A two-dimensional donor with Rashba and Dresselhaus couplings, in an in-plane Zeeman field

In effective atomic units, H = ½p² + 1.75σ_xp_y − 1.25σ_yp_x − 2σ_x − 1/r, with Pauli matrices σ. The Rashba and Dresselhaus constants are 1.5 and 0.25, with x along [110]. Enclose E, the lowest level with odd parity under x → −x combined with σ_x, in the 2D continuum.

Bounds, including intermediate ones, are rounded outwards (lower ones down, upper ones up). Gaps and percentages come from the printed numbers.

Without the attraction, H₀ has the lowest band ½p² − √((1.75p_y − 2)² + (1.25p_x)²). At its minimum the spin lies along the field, and the energy is E₀ = −1.75²/2 − 2 = −3.53125. Below, a label (m, spin) stands for its normalized projection on the mirror sector, so that m = 0 with ↑ has the spinor (|↑⟩ − |↓⟩)/√2.

Absorbing the coupling into a matrix gauge field costs at most (1.5625 + 3.0625)/2, so the diamagnetic inequality gives E ≥ −2 − 2.3125 − 2 = −6.3125. Giving 0.265p² to the attraction puts its lowest level in this sector, n = 1/2, at −2/0.53. Then the band of H₀ − 0.265p² starts at −1.75²/0.94 − 2 ≥ −5.2580. Together, E ≥ −9.0316. From above, the trial function e^(−λr) with n, m, spin = 1/2, 0, ↑ has ⟨H⟩ = 0.5λ² − 2λ + 2, and λ = 2 gives E ≤ 0.

To prove E ≥ ε, show that H − ε has no negative eigenvalue. For a share t of the kinetic energy, write H − ε = [t(p² + λ²)/2 − 1/r] + W. The bracket is diagonal in the Sturmians, which are Coulomb functions with the common exponent λ and ⟨1/r⟩ = 1. Its entries are tλn − 1, with n = radial nodes + |m| + ½, so only the first few are negative. If W ≥ 0, then W ≥ WP(PWP)⁻¹PW for any projector P (Aronszajn), and with P on a few Sturmians that leaves a finite matrix. For one function φ, with w = ⟨s, Wφ⟩ on each Sturmian s, the determinant changes sign, so that one negative eigenvalue is lifted, if ⟨φ, Wφ⟩ + Σw²/(tλn − 1) < 0. Sturmians left out of a table have w = 0.

Take t = 0.33, λ = 3 and ε = −5.8. Then the band of H₀ − 0.165p² starts at −1.75²/1.34 − 2 ≥ −4.28545. That is at least ε + tλ²/2 = −4.315, so W ≥ 0. For the single Sturmian φ with n, m, spin = 1/2, 0, ↑,
  Wφ = [1.005/r + 1.3 + 1.75σ_xp_y − 1.25σ_yp_x − 2σ_x]φ.
The table has each operator's element between s and φ at λ = 1. By scaling, w is their sum with the weights 1.3/3 ≈ 0.43333, 1.75, −1.25 and −2/3 ≈ −0.66667, plus 1.005 for s = φ.
s (n, m, spin) | overlap | σ_xp_y | σ_yp_x | σ_x | w | tλn − 1 | w²/(tλn − 1)
1/2, 0, ↑ | 1/2 | 0 | 0 | −1/2 | 1.555 | −0.505 | −4.788
3/2, 0, ↑ | −1/2 | 0 | 0 | 1/2 | −0.5500 | 0.485 | 0.6237
3/2, 1, ↑ | 0 | −√2/4 | −√2/4 | 0 | −0.1768 | 0.485 | 0.06445
3/2, 1, ↓ | 0 | √2/4 | −√2/4 | 0 | 1.061 | 0.485 | 2.321
The last column and ⟨φ, Wφ⟩ = 1.555 add up to −0.22 < 0. That lifts the bracket's only negative entry, so E ≥ −5.8.

Now P takes all Sturmians with n ≤ N. The upper bound is Rayleigh–Ritz's in the same shells, with its own λ, and both are checked in interval arithmetic.
N | functions | λ | t | lower | upper | gap/binding | seconds, given λ
1/2 | 1 | 3 | 0.33 | −5.8 | 0.0 | 18 | 0.009
3/2 | 4 | 2.8 | 0.19 | −4.64 | −2.7 | 6.1 | 0.009
5/2 | 9 | 2.5 | 0.15 | −4.28 | −3.31 | 3.0 | 0.01
9/2 | 25 | 2 | 0.13 | −4.03 | −3.72 | 0.97 | 0.01
13/2 | 49 | 2 | 0.1 | −3.909 | −3.818 | 0.28 | 0.01
19/2 | 100 | 2 | 0.088 | −3.8585 | −3.8470 | 0.036 | 0.02
27/2 | 196 | 2 | 0.087 | −3.85147 | −3.85098 | 0.0015 | 0.04
39/2 | 400 | 2 | 0.087 | −3.8511940 | −3.8511905 | 1.1e-5 | 0.2
49/2 | 625 | 2 | 0.087 | −3.851192230 | −3.851192180 | 1.6e-7 | 0.5
The binding energy obeys 0.319942180 ≤ E₀ − E ≤ 0.319942230, and relative gaps use its lower end. The earlier lower bounds fall short of the best upper one by 769% (diamagnetic inequality), 1620% (shared kinetic energy) and 609% (one-function projection).

Perturbation theory from −2 adds 2 at first order, and −2.3125 (|m| = 1) at second order. Its total, −2.31, is above the best upper bound by 482% of the binding energy.

Keeping only the lowest angular momenta, at N = 27/2 and the same λ, with t searched afresh:
max abs(m) | its weight in ψ at N = 49/2 (uncertified) | lower | upper
0 | 0.0250 | −5.9 | 0.0
1 | 0.1805 | −4.55 | −2.8
2 | 0.2586 | −4.26 | −3.38
3 | 0.2206 | −4.11 | −3.64
4 | 0.1461 | −4.00 | −3.754

The best Ritz function's moments (uncertified), with the first trial's in brackets, are ⟨1/r⟩ ≈ 0.770 (4.00), ⟨r⟩ ≈ 2.02 (0.500), ⟨σ_xp_y⟩ ≈ −1.63 (0), ⟨σ_yp_x⟩ ≈ 0.249 (0) and ⟨σ_x⟩ ≈ 0.943 (−1.00).

Other levels, bounded the same way:
sector | level | lower | upper | level − E ≥ | ≤
even mirror parity | 1 | −5.76955 | −5.76954 | −1.91836 | −1.91834

The sector's lowest level of H + gσ_x is concave in g, and its slope is the mean ⟨σ_x⟩. So the chords between lower bounds at ±g and E ≤ −3.851192180 enclose that mean.
g | lower at g | lower at −g | mean ≥ | ≤
0.6 | −3.331475605 | −4.428137937 | 0.866 | 0.962
0.06 | −3.794796683 | −3.907945446 | 0.9399 | 0.9459
0.006 | −3.845535476 | −3.856852549 | 0.94278 | 0.94340